Relaxation rate of a birth–death process with stimulated and spontaneous emission

A count n = 0, 1, 2, … rises by one at rate b(n) = 8n²/(n² + 25) + (n + 1) (cooperative self-activation + stimulated and spontaneous emission) and falls by one at rate d(n) = 0.1n(n − 1) + 0.5 min(n, 3) (pairwise competition + service). Bound the generator's gap Δ, with no cut-off on n.

Bounds are rounded outwards (lower ones down, upper ones up), and the constant B in Hardy's inequality is rounded up. Percentages come from the printed bounds.

For any observable f, the differences f(n+1) − f(n) decay under a tridiagonal matrix whose row n is −d(n), a(n) = b(n) + d(n+1), −b(n+1). Constants drop out, so its lowest level is Δ. A positive trial vector with successive ratios v(n) gives Chen's Barta-type bound Δ ≥ inf κ(n), κ = a(n) − d(n)/v(n−1) − b(n+1)v(n).
With v = 1, κ = (n⁵ − 3n⁴ + 41n³ − 205n² − 1600n − 4250)/[5(n² + 25)(n² + 2n + 26)] for n ≥ 3, and runs −21/26, −1.10, −1.11, −1.40, −1.08, −44/61, …. Its least value is at n = 3, and gives no bound.

From π(n+1)/π(n) = b(n)/d(n+1), the equilibrium π runs 0.000058, 0.00012, 0.00022, 0.00044, 0.00099, 0.0023, 0.0051, 0.011, 0.020, 0.033, 0.051, 0.071, 0.090, 0.105, 0.112, 0.110, 0.10, 0.084, 0.067, 0.049, 0.034, 0.023, …, with median 14. Hardy's inequality gives Δ ≥ 1/(4B), where B is the largest product of a tail's probability and the resistance Σ1/(πb) between it and the median. From the unrounded π, the largest on each side are 0.0000582 × 22551 for n ≤ 0 and 0.289 × 1.21 for n ≥ 17. So Δ ≥ 1/(4 × 1.32) ≥ 0.189.

To force κ ≥ x, take p(n) = b(n+1)v(n) from the pivots p(n) = a(n) − x − b(n)d(n)/p(n−1). Long values of b, d and a are shown to five digits, but used unrounded:
n | b | d | a | p at x = 0.6, rounded down | at 0.62, up
0 | 1 | 0 | 1.5 | 0.9 | 0.88
1 | 30/13 | 0.5 | 228/65 | 1.62 | 1.58
2 | 119/29 | 1.2 | 1799/290 | 2.56 | 2.47
3 | 104/17 | 2.1 | 1499/170 | 3.19 | 3
4 | 333/41 | 2.7 | 953/82 | 4.14 | 3.7
5 | 10 | 3.5 | 14.5 | 5.44 | 4.43
6 | 715/61 | 4.5 | 17.421 | 7.12 | 4.9
7 | 492/37 | 5.7 | 7547/370 | 9.15 | 4.31
8 | 1313/89 | 7.1 | 23.453 | 11.4 | −1.46
9 | 854/53 | 8.7 | 2821/106 | 13.7 | –
10 | 17.4 | 10.5 | 29.9 | 15.9 | –
11 | 1360/73 | 12.5 | 33.330 | 18 | –
12 | 3349/169 | 14.7 | 36.917 | 20.1 | –
13 | 2034/97 | 17.1 | 40.669 | 22.2 | –
14 | 4883/221 | 19.7 | 44.595 | – | –
As p(13) ≥ b(14), continue with v = 1. Then κ(14 + j) − 0.6 ≥ (j⁵ + 64j⁴ + 1659j³ + 21496j² + 135030j + 302500)/[5(j² + 30j + 250)(j² + 28j + 221)] ≥ 0, so Δ ≥ 0.6. The pivot −1.46 shows that a finite block has a level at or below 0.62, so Δ ≤ 0.62.

The same two tests, with x optimized:
pivots kept | tail v | Δ ≥ | Δ ≤ | width over the best upper bound | seconds
4 | 1 | none | 0.734 | – | 0.2
7 | 1 | none | 0.630 | – | 0.2
11 | 1 | 0.418 | 0.6136 | 32% | 0.2
15 | 1 | 0.6080 | 0.61122 | 0.53% | 0.2
19 | 1 | 0.61023 | 0.61058 | 0.057% | 0.2
22 | 1 | 0.610361 | 0.610424 | 0.010% | 0.2
26 | 1 | 0.610377 | 0.610382 | <0.001% | 0.2

So 0.610377 ≤ Δ ≤ 0.610382, a width of under 0.001% of the upper bound. Hardy reaches 31% of that bound. The test function n has ⟨b⟩/Var n ≈ 22.6/13.0, about 2.85 times that bound (uncertified).